Completing the square for H₆⁵⁺ as a piece of the face-centred cubic lattice

Nuclei 1–6, each of charge 1, are fixed at (0,0,0), (0,1,1), (1,0,1), (1,2,1), (2,1,1) and (2,2,2), in units of 0.8/√2. An electron in ℝ³, at distances r₁, …, r₆ from them, has H = −½Δ − 1/r₁ − … − 1/r₆ in atomic units. We bound its ground energy E from below by an inequality that holds point by point.

Bounds are rounded outwards (lower ones down, upper ones up). Gaps, and the percentages of them closed, come from the printed numbers.

For any real vector field F, ‖∇ψ + Fψ‖² ≥ 0 shows that E is at least the infimum of W = V + ½div F − ½|F|², V being H's potential. With unit vectors uᵢ pointing away from the nuclei, div uᵢ = 2/rᵢ. So F = u₁ + u₂ + u₃ + u₄ + u₅ + u₆ cancels V exactly, but reaches |F| = 6 far away and proves only E ≥ −18.

The point group C₂h makes the sites within {1,6} and {2–5} equivalent. The distances are
site | to 1 | to 2 | to 3 | to 4 | to 5 | to 6
1 | 0 | 0.8 | 0.8 | 1.39 | 1.39 | 1.96
2 | 0.8 | 0 | 0.8 | 0.8 | 1.13 | 1.39

Keep those cusps but let F = Σ fᵢuᵢ weaken with tᵢ = rᵢ/(rᵢ + 0.8). Then V + ½div F = Σ [(fᵢ − Zᵢ)/rᵢ + ½uᵢ·∇fᵢ], Zᵢ being the charges. Tuning the coefficients, and then searching among round ones nearby, gives
f₁ = 1 + 0.1t₁ − 2.4t₁² − 0.1t₁(t₂+t₃) − 0.9t₁(t₄+t₅) + t₁t₆,
f₂ = 1 − 2.3t₂ − 1.9t₂² + 1.1t₂t₁ + 1.3t₂t₃ + 1.9t₂t₄ + 0.7t₂t₅ + 0.2t₂t₆,
and the others by symmetry. Far away every t is 1, so Σ fᵢ = 2×(−2.3) + 4×2 = 3.4 and W = −5.78. At some nearer points, in floating point, with W from the two rounded columns before it:
point | all tᵢ | all fᵢ | V + ½div F | ½F² | W
centroid | 0.55 0.41 0.41 0.41 0.41 0.55 | 0.17 0.69 0.69 0.69 0.69 0.17 | −5.995 | 0.000 | −5.995
midway 1–2 | 0.33 0.33 0.46 0.57 0.60 0.67 | 0.61 0.89 0.67 0.52 0.53 −0.36 | −4.781 | 0.781 | −5.562
midway 2–3 | 0.46 0.33 0.33 0.53 0.53 0.62 | 0.35 0.84 0.84 0.49 0.49 −0.02 | −5.527 | 0.255 | −5.782
midway 2–4 | 0.57 0.33 0.53 0.33 0.53 0.57 | 0.11 0.83 0.53 0.83 0.53 0.11 | −5.260 | 0.531 | −5.791
midway 1–4 | 0.46 0.33 0.46 0.46 0.53 0.62 | 0.37 0.85 0.64 0.65 0.57 −0.09 | −5.306 | 0.692 | −5.998
At a nucleus W stays finite, but can depend on the direction of approach: −5.02 ± 0.12 at 1 and −5.21 ± 0.41 at 2. The lowest value that a search finds is −6.081, at the distances 1.2, 0.66, 0.66, 0.78, 0.78, 0.92 from the nuclei. Points prove nothing between them, so interval arithmetic covers space, up to symmetry, with about 100000 boxes, and proves W ≥ −6.09 in all of them and beyond. Hence E ≥ −6.09.

W is concave in the coefficients, so tuning them is a convex problem. The proved floors below come from unrounded coefficients, tuned with a penalty on their size and a margin far away to spare boxes; the last column is the optimum without those, on sample points and uncertified. If ten million boxes give no proof, the penalty is raised, and the table counts only the last try. Gaps are measured from the top of −5.8825 ≤ E ≤ −5.8801, which 13 Sturmian shells give in 1.3 s.
terms in fᵢ | coefficients | E ≥ | gap/(−E) | boxes | time | optimum
tᵢ | 2 | −8.5 | 45% | 3000 | 0.2 s | −8.47
up to tᵢ² | 4 | −7.45 | 27% | 7000 | 0.3 s | −7.40
up to tᵢ⁴ | 8 | −6.74 | 15% | 50000 | 0.7 s | −6.65
up to tᵢ², tᵢtⱼ | 12 | −6.03 | 2.5% | 1000000 | 8.3 s | −6.01
up to tᵢ³, tᵢtⱼ | 14 | −5.963 | 1.4% | 1000000 | 15 s | −5.958
up to tᵢ⁴, tᵢtⱼ, tᵢ²tⱼ, tᵢtⱼ² | 32 | −5.915 | 0.59% | 7000000 | 64 s | −5.905

From the optimum −7.40, two more powers of tᵢ close 49% of the gap, and the products tᵢtⱼ instead close 91%. Leaving out one product and its symmetric partners lowers the optimum −6.01 to −6.10 for t₂t₃ (0.8 apart), −6.09 for t₂t₄ (0.8 apart), −6.07 for t₁t₄ (1.39 apart) and −6.06 for t₁t₂ (0.8 apart), but widens the fourth row's optimal gap by under a fifth for t₁t₆ (1.96 apart) or t₂t₅ (1.13 apart).